Quantum Max Cut on a 2-regular bipartite graph with 6 vertices and 6 edges, with weights

On 6 qubits, hᵢⱼ = (1 − SWAPᵢⱼ)/2 projects on a singlet. Bound the top eigenvalue λ of Σ w hᵢⱼ over the 6 edges:
w = 3 on 1–2, 1–6
w = 1 on 2–3, 3–4, 4–5, 5–6

Bounds are rounded outwards (lower ones down, upper ones up). Percentages come from the printed bounds, and the share of λ that the matching achieves is rounded down.

Any state's score bounds λ from below. A maximum cut, {1,3,5} | {2,4,6}, takes every edge, and scores 10/2 as a product state. Singlets on the matching 1–6, 2–3, 4–5 leave 1/4 on the other edges, and score 5 + 5/4 = 6.25.

From above, a star of d edges has Σh ≤ (d+1)/2, so the positive parts of 2⟨h⟩ − 1 form a fractional matching. Its dual, yᵢ + yⱼ ≥ w with y = 3 on {1} and 1 on {3,5} (0 elsewhere), gives λ ≤ (10 + 5)/2 = 7.5.

Squares of Hermitian operators are nonnegative, and expand by h² = h and {hᵢⱼ, hᵢₖ} = (hᵢⱼ + hᵢₖ − hⱼₖ)/2. Images are under (2 6)(3 5).
  (3 − 2(h₁₂ + h₁₆))² = 9 − 6(h₁₂ + h₁₆) − 2h₂₆, weight 3
  (3 − 2(h₂₃ + h₃₄))² = 9 − 6(h₂₃ + h₃₄) − 2h₂₄, weight 1, 2 images
The weighted sum is ≥ 0, with constant 3×9 + 2×9 = 45. Dropping non-edges, each coefficient of −h should reach 6w:
  1–2, 1–6: 3×6 = 18
  2–3, 5–6: 6
  3–4, 4–5: 6
So λ ≤ 45/6 = 7.5.

Diagonalization certifies 7.23606 ≤ λ ≤ 7.23607. Measured from the lower end, the stars are 3.6% off and these squares 3.6%. At level k of a hierarchy, a semidefinite program finds the best sum of squares of degree-k polynomials in Paulis or swaps:
  Pauli level 1 (9 moments): λ ≤ 10.0001, 38% off
  swap level 1 (34 moments): λ ≤ 7.23607, <0.001% off
  Pauli level 2 (34 moments): λ ≤ 7.23607, <0.001% off
  swap level 2 (43 moments, 0.1 s): λ ≤ 7.23607, <0.001% off

Total spin 3 scores 0. For each lower total spin S, the top eigenvalue, and its bound from swap level 1 with ⟨hS²⟩ = S(S+1)⟨h⟩ imposed:
  S = 2, irrep [5,1], dimension 6 − 1 = 5: x/2 ≈ 4.707, where x³ − 14x² + 47x − 36 = 0; bound 4.707
  S = 1, irrep [4,2], dimension 15 − 6 = 9: 6.455; bound 6.466
  S = 0, irrep [3,3], dimension 20 − 15 = 5: x/2 ≈ 7.236, where x² − 20x + 80 = 0; bound 7.237
Only S = 0 has a bound reaching λ.

By the printed squares alone, the matching achieves 6.25/7.5 ≥ 83.3% of λ.